Charge transfer with three strictly correlated electrons on 7 sites of a face-centred cubic lattice

A finite lattice model has three electrons, at most two per site. With coordinates in units of 1/√2, the sites are A (0,3,0), B (0,0,1), C (1,3,1), D (0,4,1), E (0,1,2), F (1,2,2), G (0,3,2). The Coulomb pair energy 60/r is rounded to w = 60, 42, 35, 30, 27, 21 at squared distances r² = 1, 2, 3, 4, 5, 8. A pair on one site has w = 120. For 0 ≤ x ≤ 0.9 the mean occupations are ρ = A 0.4, B 0.9 − x, C 0.4, D x, E 0.5, F 0.5, G 0.3. A plan is a mixture of configurations (lists of occupied sites) with these means, and V(x) is the least mean repulsion of any plan.

The pair energies are
    A   B   C   D   E   F   G
A 120  27  60  60  30  35  42
B     120  27  21  60  35  27
C         120  60  35  60  60
D             120  27  35  60
E                 120  60  42
F                     120  60
G                         120

Lower bounds. For a potential u on the sites, let c be the least of repulsion minus summed u over the 77 configurations. Averaging over a plan gives V(x) ≥ c + Σ u_i ρ_i(x), a line of slope u_D − u_B. Each u below is optimal at the stated x, and a configuration that attains c is in brackets.
1. At x = 0, u = (6, 16, 29, 0, 39, 37, 31) has c = 97 − 59 = 38 (ABF) and Σuρ = 75.7 − 16x, so V ≥ 113.7 − 16x.
2. At x = 0.9, u = (39, 0, 57, 57, 31, 57, 64) has c = 130 − 153 = −23 (ADF) and Σuρ = 101.6 + 57x, so V ≥ 78.6 + 57x.
3. Lines 1 and 2 cross at x ≈ 0.48, where u = (31, 0, 54, 28, 23, 46, 43) has c = 125 − 108 = 17 (ACE) and Σuρ = 81.4 + 28x, so V ≥ 98.4 + 28x.
4. Lines 1 and 3 cross at x ≈ 0.35, where u = (6, 3, 29, 0, 26, 24, 18) has c = 97 − 33 = 64 (ABF) and Σuρ = 47.1 − 3x, so V ≥ 111.1 − 3x.
5. Lines 2 and 3 cross at x ≈ 0.68, where u = (39, 0, 54, 36, 31, 54, 43) has c = 125 − 124 = 1 (ACE) and Σuρ = 92.6 + 36x, so V ≥ 93.6 + 36x.
6. Lines 3 and 4 cross at x ≈ 0.41, where u = (28, 0, 51, 22, 23, 46, 40) has c = 97 − 74 = 23 (ABF) and Σuρ = 78.1 + 22x, so V ≥ 101.1 + 22x.
7. Lines 2 and 5 cross at x ≈ 0.71, where u = (39, 0, 54, 54, 31, 54, 61) has c = 130 − 147 = −17 (ADF) and Σuρ = 98 + 54x, so V ≥ 81 + 54x.

Upper bounds. At both ends, and wherever the highest line changes, a plan attains it:
x = 0: 0.4 BCE + 0.3 ABF + 0.2 BFG + 0.1 AEG costs 0.4·122 + 0.3·97 + 0.2·122 + 0.1·114 = 113.7.
Lines 1 and 4, x = 2.6/13 = 0.2: 0.3 ABF + 0.2 BCE + 0.2 BDF + 0.2 CEG + 0.1 AEG costs 0.3·97 + 0.2·122 + 0.2·91 + 0.2·137 + 0.1·114 = 110.5.
Lines 4 and 6, x = 10/25 = 0.4: 0.4 BDF + 0.2 ACE + 0.2 CEG + 0.1 ABF + 0.1 AEG costs 0.4·91 + 0.2·125 + 0.2·137 + 0.1·97 + 0.1·114 = 109.9.
Lines 6 and 3, x = 2.7/6 = 0.45: 0.45 BDF + 0.25 ACE + 0.15 CEG + 0.1 AEG + 0.05 AFG costs 0.45·91 + 0.25·125 + 0.15·137 + 0.1·114 + 0.05·137 = 111.
Lines 3 and 5, x = 4.8/8 = 0.6: 0.3 BDF + 0.3 CDE + 0.2 AFG + 0.1 ACE + 0.1 AEG costs 0.3·91 + 0.3·122 + 0.2·137 + 0.1·125 + 0.1·114 = 115.2.
Lines 5 and 7, x = 12.6/18 = 0.7: 0.4 CDE + 0.2 AFG + 0.2 BDF + 0.1 ADF + 0.1 AEG costs 0.4·122 + 0.2·137 + 0.2·91 + 0.1·130 + 0.1·114 = 118.8.
Lines 7 and 2, x = 2.4/3 = 0.8: 0.4 CDE + 0.2 ADF + 0.2 AFG + 0.1 BDF + 0.1 DEG costs 0.4·122 + 0.2·130 + 0.2·137 + 0.1·91 + 0.1·129 = 124.2.
x = 0.9: 0.4 CDE + 0.3 ADF + 0.1 AFG + 0.1 DEG + 0.1 DFG costs 0.4·122 + 0.3·130 + 0.1·137 + 0.1·129 + 0.1·155 = 129.9.
Mixing neighbouring plans attains it in between, so V is exact throughout. Its greatest sag below its end-to-end chord is 11, and relative to that the largest gap was 53% with 2 lines, 17% with 3, 6.0% with 4 and 2.3% with 5 or 6.

At a kink two potentials are optimal, so their difference stops a combination of counts n from fluctuating:
x | slope | in every optimal plan
0.2 | −16 → −3 | n(ACD) = 1
0.4 | −3 → 22 | n(BE) = 1
0.45 | 22 → 28 | 2n(D) + n(ACG) = 2
0.6 | 28 → 36 | n(BCG) = 1
0.7 | 36 → 54 | n(DG) = 1
0.8 | 54 → 57 | n(ABE) = 1
For any bias b between −3 and 22, V(x) − bx is least at x = 0.4.